Local energies of the spin-1 Heisenberg comb with single-ion anisotropy and biquadratic exchange

Each cell n ∈ ℤ has spins aₙ and bₙ of length 1 (ħ = 1), and

H = Σₙ [aₙ·aₙ₊₁ + 0.5 aₙ·bₙ − 0.5 [(aᶻₙ)² + (bᶻₙ)²] − (aₙ·aₙ₊₁)²].

Bound the ground-state energy per cell, e, by Barta's inequality with Jastrow functions.

Bounds are rounded outwards (lower ones down, upper ones and ⟨H⟩ up), but values after ≈ are rounded to the nearest. Gaps come from the printed bounds.

Turning a₁, b₂, a₃, b₄, … by π about z leaves no positive off-diagonal element. The ground state is then nonnegative, so for any ψ > 0, e is an average of the local energy Hψ/ψ per cell over configurations, and at least its minimum. For spins of length s and z component m, put ψ = φ Π √binomial(2s, s + m). A step from m to m ± 1 then contributes s ∓ m in place of a square root. A pattern lists the sites in the order a₁, b₁, a₂, … and repeats. In patterns, +, 0 and − are m = 1, 0 and −1.

For φ = 1 the local energy is −0.5 on ++, −1 on +0, −2.5 on +−, −5 on 0+, −9.5 on ++−+, −9.75 on +0−+ and −10.5 on +−−+, and a search of all patterns finds nothing lower than −10.5.

For φ = Πₙ u^((aᶻₙ)² + (bᶻₙ)²), lowering aᶻₙ and raising aᶻₙ₊₁ multiplies φ by u^(−2aᶻₙ + 2aᶻₙ₊₁ + 2); lowering aᶻₙ and raising bᶻₙ, by u^(−2aᶻₙ + 2bᶻₙ + 2); lowering aᶻₙ twice and raising aᶻₙ₊₁ twice, by 1 (with the values before the move).

pattern | local energy | at u = 3/2
++ | −0.5 | −0.5000
+0 | −1 | −1.0000
+− | −1.5 − u⁻² | −1.9444
0+ | −3 − 2u² | −7.5000
00 | −2 − 2.5u² | −7.6250
+−−+ | −5.5 − 5u⁻² | −7.7222
0+00 | −2.5 − 2.25u² | −7.5625

Each piece of the local energy depends on at most three consecutive spins, so a configuration is a path through overlapping words, and the lowest is a cycle. The table shows a few, including the lowest from a search of them all, the pattern +−−+, so e ≥ −139/18 ≈ −7.7222.

A matrix-product state of bond dimension 32 gives e ≤ −5.265. Each row below optimizes one factor for every product of z components of its type and of even degree. Distances count places in the order above. The factors printed above were simplified, so a row of the same type can do better. A gap is the distance to −5.265 as a fraction of that bound's depth below the infinite-temperature energy of −2.

products | factors | e ≥ | gap | some lowest patterns | ⟨H⟩ in ψ | time
one site | 2 | −7.695 | 74% | 00, +−−+ | −3.966 | 0.01 s
pairs, distance ≤ 1 | 4 | −7.208 | 60% | 00, ++−−, +−−+ | −3.951 | 0.02 s
pairs, distance ≤ 2 | 6 | −6.214 | 29% | 0+, 00, 0− | −4.535 | 0.06 s
pairs, distance ≤ 3 | 8 | −6.177 | 28% | 0+, 00, 0− | −4.540 | 0.4 s
degree ≤ 4, distance ≤ 1 | 6 | −7.148 | 58% | 0+, 0−, ++−− | −3.975 | 0.03 s
degree ≤ 4, distance ≤ 2 | 16 | −5.567 | 9.2% | 0+, 0−, +−−+ | −4.675 | 0.2 s

So local energies and that state give −5.567 ≤ e ≤ −5.265. The lower bound comes from the optimized factors of the row “degree ≤ 4, distance ≤ 2”, by a separate certificate that is not printed. For comparison, locally translation-invariant density matrices on six spins give e ≥ −5.407 (1 s), a gap of 0.142, which is 2.1 times narrower than the 0.302 of local energies. Altogether, with those density matrices, −5.407 ≤ e ≤ −5.265.